²⁷Mg in the p1/2–s1/2–d5/2 shell model with a contact force

²⁷Mg is modelled as six protons and nine neutrons outside an inert ¹²C core, in the finite basis of the orbits 0p1/2, 1s1/2 and 0d5/2 at ε = 0, 3.1 and 3.9 MeV. They interact only through the contact force −C b³ δ(r₁ − r₂), for oscillator orbitals of length b, with C = 60 MeV. Bound the ground-state energy E, the lowest of 302 levels.

Bounds are rounded outwards (lower ones down, upper ones up). Gaps come from the printed numbers.

Diagonal elements of the interaction V, in MeV:
p1/2–p1/2, J = 0, 1: −1.59, −1.59
p1/2–s1/2, J = 0, 1: −1.75, −1.16 (T = 0) and 0, −0.58 (T = 1)
p1/2–d5/2, J = 2, 3: −2.22, −1.27 (T = 0) and 0, −0.95 (T = 1)
s1/2–s1/2, J = 0, 1: −2.44, −2.44
s1/2–d5/2, J = 2, 3: −0.48, −1.19 (T = 0) and −0.71, 0 (T = 1)
d5/2–d5/2, J = 0…5: −3.00, −1.63, −0.69, −0.91, −0.29, −1.43
Between J = 0 pairs in p1/2, s1/2, d5/2, V ≈ [−1.59, −0.87, −1.92; −0.87, −2.44, −1.03; −1.92, −1.03, −3.00].

Average over all determinants of protons (p1/2)² (s1/2)² (d5/2)², neutrons (p1/2)² (s1/2)² (d5/2)⁵. Pair counts times means of the unrounded V, isospin 0 then 1, are 3·(−1.5873) + 3·(−1.5873) for p1/2–p1/2, 4·(−1.3096) + 12·(−0.4365) for p1/2–s1/2, 7·(−1.6667) + 21·(−0.5556) for p1/2–d5/2, 3·(−2.4405) + 3·(−2.4405) for s1/2–s1/2, 7·(−0.8929) + 21·(−0.2976) for s1/2–d5/2 and (35/6)·(−1.2857) + (91/6)·(−0.6000) for d5/2–d5/2. With Σε = 39.7, this centroid gives E ≤ −47.37.

H is the sum over 105 pairs of V + (ε₁ + ε₂)/14, whose lowest eigenvalues, with their (J, T), are at least −4.670 (0⁺, 1), −2.850 (1⁺, 0), −1.944 (2⁻, 0), −1.548 (1⁺, 0) and −1.525 (0⁻, 0). So E ≥ 105·(−4.670) ≥ −490.35. By Sasaki's bound one pair state holds at most (15 − 1)/2 = 7 pairs, so filling the multiplets gives E ≥ 21·(−4.670) + 21·(−2.850) + 35·(−1.944) + 21·(−1.548) + 7·(−1.525) ≥ −269.15.

Minimizing ⟨H⟩ over two-body density matrices that obey necessary conditions gives a lower bound. Coupled to good angular momentum, the matrix has 30 entries, with ⟨T²⟩ ≥ 15/4. D, Q and G require ⟨O†O⟩ ≥ 0 for O = aa, a†a† and a†a, and T1 and T2 require ⟨O†O + OO†⟩ ≥ 0 for a†a†a† and a†a†a, in blocks labelled by the rank, parity and isospin of O. Where a row's optimum clearly violates a block not yet imposed, one is named. The last row gives up isospin averaging, to fix exactly Z = 6 valence protons.
conditions | blocks, largest size | E ≥ | gap | violated eigenvalue | time
D | 16, 3 | −490.29 | 11495% | G(1⁺, 0): −15 | 20 ms
DQ | 32, 3 | −82.10 | 809% | G(1⁺, 0): −0.90 | 40 ms
DG | 36, 3 | −59.30 | 212% | Q(3⁺, 0): −0.30 | 40 ms
DQG | 52, 3 | −54.66 | 91% | T2(1/2⁺, 1/2): −0.068 | 50 ms
+T1 | 75, 8 | −54.66 | 91% | T2(1/2⁺, 1/2): −0.068 | 90 ms
+T2 | 102, 24 | −53.37 | 57% | – | 0.2 s
+sharp Z | 110, 48 | −51.82 | 16% | – | 1 s
From above, Hartree–Fock (0.1 s) gives −49.04 and diagonalization in the better parity sector (146 states, 80 ms) gives −51.19. So −51.82 ≤ E ≤ −51.19 MeV, with the lower bound from the +sharp Z row, whose own certificate isn't printed. Gaps to that upper bound are shares of 3.82 MeV, the trial state's gain below the centroid.

In the trial state, the DQG certificate's squares make up its gap of 3.47 MeV (G 72%, Q 28%). Of its 20 G blocks, these matter most. Listed, from unrounded values, are the lowest eigenvalue at the DQ optimum, the MeV lost if the block is dropped, its squares' value in the trial state, and the main transitions in its leading square.
block | eigenvalue | loss | value | transitions
(1⁺, 0) | −0.90 | 3.7 | 0.57 | 88% p1/2→p1/2, 7% d5/2→d5/2, 5% s1/2→s1/2
(3⁺, 0) | −0.90 | 1.7 | 0.64 | 78% d5/2→d5/2, 16% d5/2→s1/2, 6% s1/2→d5/2
(5⁺, 0) | −0.90 | 0.73 | 0.76 | 100% d5/2→d5/2
(2⁺, 0) | −0.76 | 0.36 | 0.19 | 67% d5/2→s1/2, 33% s1/2→d5/2
(1⁻, 0) | −0.50 | 0.23 | 0.04 | 85% s1/2→p1/2, 15% p1/2→s1/2
(3⁻, 0) | −0.58 | 0.063 | 0.06 | 91% d5/2→p1/2, 9% p1/2→d5/2
(1⁺, 1) | −0.10 | 0.031 | 0.22 | 81% s1/2→s1/2, 14% p1/2→p1/2, 5% d5/2→d5/2

The orbits' occupations (uncertified), and the number of pairs in the fullest J = 0 isotriplet, with I the total spin:
optimum | p1/2 | s1/2 | d5/2 | pairs | ⟨I²⟩
DQ | 3.48 | 3.13 | 8.38 | 11.40 | −98.1
DQG | 3.88 | 3.35 | 7.76 | 3.40 | 0.0
+T1 | 3.88 | 3.35 | 7.76 | 3.40 | 0.0
+T2 | 3.90 | 3.65 | 7.45 | 3.26 | 0.1
Hartree–Fock | 4.00 | 3.91 | 7.09 | 3.00 | 13.9
diagonalization | 3.93 | 3.78 | 7.29 | 3.05 | 8.8
The +T2 optimum is still no state, as an odd number of nucleons has ⟨I²⟩ ≥ 3/4.

The lowest level of each of these spins, with the same H, has these two lower bounds and upper bound:
I | DQG | +T2, proton number fixed exactly | E ≤
1/2 | −54.62 | −51.14 | −49.50
3/2 | −54.47 | −51.69 | −49.04
5/2 | −54.19 | −51.68 | −51.19
7/2 | −53.77 | −51.05 | −47.83
9/2 | −53.12 | −50.12 | −49.10
11/2 | −51.94 | −48.90 | −47.49
13/2 | −50.38 | −47.08 | −47.04
These figures can't order I = 3/2 against I = 5/2. Above the I = 5/2 level, I = 1/2 lies at 0.05 to 2.18, I = 9/2 lies at 1.07 to 2.58 and I = 7/2 lies at 0.14 to 3.85 MeV, and I = 11/2 and 13/2 lie above it too.